Positive kernels for the spin-½ chain with Heisenberg couplings (2/3)^(r − 1) and short-range Ising bonds

Each site n ∈ ℤ has a spin Sₙ of length ½ (ħ = 1), and

H = Σₙ Σᵣ J(r) Sₙ·Sₙ₊ᵣ + Σₙ [SᶻₙSᶻₙ₊₁],

with J(r) = (2/3)^(r − 1) for every r ≥ 1. Bound the ground-state energy per site, e, with no cut-off on the range.

Bounds are rounded outwards (lower ones down, upper ones up), and each term of a lower bound, such as the self-energy, is rounded down. Gaps and percentages come from the printed numbers.

For a block of ℓ adjacent spins with total spin T, let Q(ℓ) = T² ≥ 0. Summed over positions, it holds each pair at distance r < ℓ with weight 2(ℓ − r), and each Sₙ² with weight ℓ. Since J = 1, 2/3, 4/9, 8/27, 16/81, 32/243, … is convex, the numbers a(ℓ) = [J(ℓ − 1) − 2J(ℓ) + J(ℓ + 1)]/2 are positive: a(4) = 2/81, a(5) = 4/243, a(6) = 8/729, a(7) = 16/2187, …. Per site, the sum of a(ℓ)Q(ℓ) over ℓ ≥ 4 is ½G(0) Sₙ² + Σᵣ G(r) Sₙ·Sₙ₊ᵣ, where G equals J for r ≥ 3 and continues inwards along a straight line, G(2) = 16/27, G(1) = 20/27 and G(0) = 8/9. G is called a positive kernel because this operator is nonnegative. Odd blocks have half-integer spin and Q ≥ 3/4, so it is even at least (3/4)[a(5) + a(7) + …] ≥ 0.0222.

Taking that operator out of H leaves J − G = 7/27 at r = 1 and 2/27 at r = 2, the short-range terms, and the self-energy −(4/9) Sₙ² = −1/3. Apart from that constant, this is the sum of the translates of

K = (7/54) (S₁·S₂ + S₂·S₃) + (2/27) S₁·S₃ + (1/2) (Sᶻ₁Sᶻ₂ + Sᶻ₂Sᶻ₃),

and so at least K's lowest level per site. The sectors of K begin at −(5 + √43)/36 ≈ −0.32104 for total Sᶻ = ±½ (3 states) and 1/3 for ±3/2 (1). So e ≥ −0.3211 − 0.3334 + 0.0222 = −0.6323.

A matrix-product state of bond dimension 24, with blocks of over 49 spins bounded piecewise by Cauchy–Schwarz, gives e ≤ −0.537. It has ⟨Q(4)⟩ = 0.85, ⟨Q(5)⟩ = 1.04, ⟨Q(6)⟩ = 1.01, ⟨Q(7)⟩ = 1.17 and ⟨Q(12)⟩ = 1.42. Its Σ a(ℓ)[⟨Q(ℓ)⟩ − min Q(ℓ)] over 4 ≤ ℓ ≤ 49 is 0.055, which is 58% of the gap from −0.537 down to −0.6323.

Using only blocks with ℓ ≥ 6 gives G(0), …, G(4) ≈ 0.5267, 0.4609, 0.3951, 0.3292, 0.2634, so J − G ≈ 0.5391, 0.2716, 0.1152, 0.0329. Sharing each remaining term unevenly among its copies on five spins gives

K = 0.1 S₁·S₂ + 0.16955 S₂·S₃ + 0.16955 S₃·S₄ + 0.1 S₄·S₅ + 0.2716 S₂·S₄ + 0.0576 S₁·S₄ + 0.0576 S₂·S₅ + 0.0329 S₁·S₅ + 0.1 Sᶻ₁Sᶻ₂ + 0.4 Sᶻ₂Sᶻ₃ + 0.4 Sᶻ₃Sᶻ₄ + 0.1 Sᶻ₄Sᶻ₅.

The sectors of K begin at −0.40112 for total Sᶻ = ±½, −0.196 for ±3/2 and 0.4897 for ±5/2. So e ≥ −0.4012 − 0.1976 (self-energy) + 0.0098 (odd blocks) − 0.0001 (rounding of the couplings) = −0.5891.

Below, couplings that fit in a cluster are bounded by minimizing over density matrices with equal left and right marginals. The longer ones are each set to their least value, −0.75 J(r), or absorbed in a kernel that equals J at those distances. It is the straight line, or an optimized one that may hold any squares of weighted sums of 25 adjacent spins and reweight the odd blocks. A gap is the distance to −0.537 as a fraction of |e| ≈ 0.537.

spins | ΣJ beyond the cluster | bond by bond | gap | straight line | gap | optimized | gap | its time
3 | 1.3 | −1.517 | 182% | −0.6322 | 18% | −0.617 | 15% | 0.08 s
4 | 0.89 | −1.401 | 161% | −0.620 | 15% | −0.614 | 14% | 0.1 s
5 | 0.59 | −0.988 | 84% | −0.589 | 9.7% | −0.581 | 8.2% | 0.1 s
6 | 0.40 | −0.928 | 73% | −0.583 | 8.6% | −0.580 | 8.0% | 0.2 s
7 | 0.26 | −0.744 | 39% | −0.567 | 5.6% | −0.563 | 4.8% | 0.3 s
8 | 0.18 | −0.717 | 34% | −0.564 | 5.0% | −0.56201 | 4.7% | 2 s

Altogether −0.56201 ≤ e ≤ −0.537. The lower bound comes from the table's optimized entry for eight spins, by a separate certificate that is not printed. On eight spins the optimized kernel leaves a gap of 0.02501, 7.2 times smaller than the 0.180 from bounding far bonds one by one. The kernels there, and the uncertified means of Sₙ·Sₙ₊ᵣ, are:

r | J | straight-line G | optimized G | mean with the optimized G | in the trial state
0 | – | 0.215 | 0.223 | – | –
1 | 1.0 | 0.195 | 0.201 | −0.437 | −0.428
2 | 0.67 | 0.176 | 0.186 | 0.204 | 0.184
3 | 0.44 | 0.156 | 0.164 | −0.198 | −0.158
4 | 0.30 | 0.137 | 0.145 | 0.168 | 0.120
5 | 0.20 | 0.117 | 0.125 | −0.198 | −0.109
6 | 0.13 | 0.098 | 0.103 | 0.204 | 0.095
7 | 0.088 | 0.078 | 0.083 | −0.437 | −0.090